Entropy of a five-state model with exclusions on the square lattice

Each site of the infinite square lattice is in one of the states a, b, c, d, e. Nearest neighbours must form one of the pairs aa, ab, ac, ad, bc, be, ce, in either order. All allowed configurations have weight 1. Bound κ = lim Z^(1/N), where Z sums these weights on a rectangle of N sites with free boundaries. The entropy per site is ln κ.

Bounds are rounded outwards (lower ones down, upper ones up), and the gaps between them come from the printed numbers.

Let λₙ and μₙ be the growth factors of Z per row on an open strip and on a cylinder, with rows of n sites. Building Z column by column instead uses a matrix S that is symmetric, because the weights are mirror symmetric. Rayleigh's principle for S, with half of a strip as trial vector, gives κ^(n−m) ≥ λₙ/λₘ for odd m < n, and tr Sⁿ gives κⁿ ≤ μₙ for even n (Calkin–Wilf).

Each growth factor is the top eigenvalue of a transfer matrix T. Rows equivalent under spatial symmetry or exchanging b with c form one class. Entry (i, j) sums the weights of all rows of class j that can follow one of class i. Rows that are forbidden, or that nothing can follow, are left out.

Strip of 1, on a, b, d, e: T = [1 2 1 0; 1 1 0 1; 1 0 0 0; 0 2 0 0] has the characteristic factor x³ − x² − 5x − 2, so λ₁ ≈ 2.9354.
Strip of 2, on aa, ab, ad, bc, be: T = [1 4 2 2 0; 1 3 1 1 2; 1 2 1 0 0; 1 2 0 1 2; 0 2 0 1 2] maps (40, 34, 19, 26, 20) to (266, 227, 127, 174, 134), so 266/40 ≤ λ₂ ≤ 134/20. Numerically, λ₂ ≈ 6.6788. Closing it changes nothing, so μ₂ = λ₂.
Strip of 3, on aaa, aab, aad, aba, abc, abe, ada, bab, bac, bad, bcb, bce, beb, bec, dad, ebe: T = [1 4 2 2 4 0 1 2 2 4 2 0 0 0 1 0; 1 3 1 2 3 2 1 1 1 1 1 2 0 0 0 0; 1 2 1 2 2 0 1 0 0 0 0 0 0 0 0 0; 1 4 2 1 2 0 0 2 2 4 1 0 2 2 1 0; 1 3 1 1 2 1 0 1 1 1 1 1 1 1 0 0; 0 2 0 0 1 0 0 2 2 2 1 0 2 2 0 0; 1 4 2 0 0 0 0 2 2 4 0 0 0 0 1 0; 1 2 0 2 2 4 1 1 0 0 1 2 0 0 0 2; 1 2 0 2 2 4 1 0 1 0 0 2 0 0 0 2; 1 1 0 2 1 2 1 0 0 0 0 0 0 0 0 0; 1 2 0 1 2 2 0 1 0 0 1 2 1 0 0 1; 0 2 0 0 1 0 0 1 1 0 1 1 1 1 0 0; 0 0 0 2 2 4 0 0 0 0 1 2 0 0 0 2; 0 0 0 2 2 4 0 0 0 0 0 2 0 0 0 2; 1 0 0 2 0 0 1 0 0 0 0 0 0 0 0 0; 0 0 0 0 0 0 0 2 2 0 1 0 2 2 0 0] maps (46, 36, 20, 41, 30, 24, 28, 32, 31, 17, 25, 16, 21, 19, 10, 15) to (714, 559, 308, 640, 460, 367, 434, 503, 477, 270, 392, 246, 325, 300, 156, 231), so 367/24 ≤ λ₃ ≤ 270/17. Numerically, λ₃ ≈ 15.513.
Cylinder of 3, on aaa, aab, aad, abc, bce: T = [1 6 3 6 0; 1 5 2 4 2; 1 4 2 2 0; 1 4 1 3 2; 0 2 0 2 2] maps (39, 32, 23, 25, 12) to (450, 369, 263, 289, 138), so 263/23 ≤ μ₃ ≤ 289/25. Numerically, μ₃ ≈ 11.527.
Cylinder of 4, on aaaa, aaab, aaad, aabc, abab, abac, abad, abcb, abeb, abec, adad, bcbc, bcbe, bebe, bece: T = [1 8 4 8 4 4 8 8 0 0 2 2 0 0 0; 1 7 3 6 3 3 5 5 2 2 1 1 2 0 0; 1 6 3 4 2 2 4 2 0 0 1 0 0 0 0; 1 6 2 5 2 2 2 4 2 2 0 1 2 0 0; 1 6 2 4 3 2 4 4 4 4 1 1 2 2 2; 1 6 2 4 2 3 4 2 4 4 1 0 2 2 2; 1 5 2 2 2 2 4 1 2 2 1 0 0 0 0; 1 5 1 4 2 1 1 4 3 2 0 1 3 1 1; 0 2 0 2 2 2 2 3 4 4 0 1 2 2 2; 0 2 0 2 2 2 2 2 4 4 0 0 2 2 2; 1 4 2 0 2 2 4 0 0 0 1 0 0 0 0; 1 4 0 4 2 0 0 4 4 0 0 1 4 2 0; 0 2 0 2 1 1 0 3 2 2 0 1 3 1 1; 0 0 0 0 2 2 0 2 4 4 0 1 2 2 2; 0 0 0 0 2 2 0 2 4 4 0 0 2 2 2] maps (28, 23, 15, 18, 22, 20, 14, 16, 13, 12, 10, 14, 9, 9, 9) to (872, 710, 465, 544, 672, 624, 425, 494, 410, 380, 300, 420, 281, 284, 270), so 300/10 ≤ μ₄ ≤ 380/12. Numerically, μ₄ ≈ 30.839.

Each eigenvalue lies between a Rayleigh quotient and the largest ratio (Tv)ᵢ/vᵢ of a positive vector (Collatz–Wielandt), and what follows uses those enclosures unrounded, or the exact values. The table takes the best m, and gives the least gap so far in ln κ over the entropy, Δ ≈ 0.845 per site. The time at n = 5 includes finding μ₅.
n | m | κ ≥ | κ ≤ | gap/Δ | time
2 | 1 | 2.2752 | 2.5844 | 15% | <0.01 s
3 | 1 | 2.2988 | – | 14% | <0.01 s
4 | 3 | 2.3259 | 2.3566 | 1.6% | 0.02 s
5 | 3 | 2.3266 | – | 1.5% | 0.06 s
6 | 5 | 2.3278 | 2.3341 | 0.32% | 0.5 s
7 | 5 | 2.3279 | – | 0.31% | 0.5 s
8 | 7 | 2.3280 | 2.3298 | 0.091% | 17 s

Parity matters here: μ₃^(1/3) = 2.259 is below κ.

Altogether 0.84500 ≤ ln κ ≤ 0.84579. With activities exp(∓0.1) for state a, μ₈ gives κ ≤ 2.2195 and κ ≤ 2.4558. By convexity, with κ ≥ 2.3280, its share ρ of the sites obeys 0.477 ≤ ρ ≤ 0.535.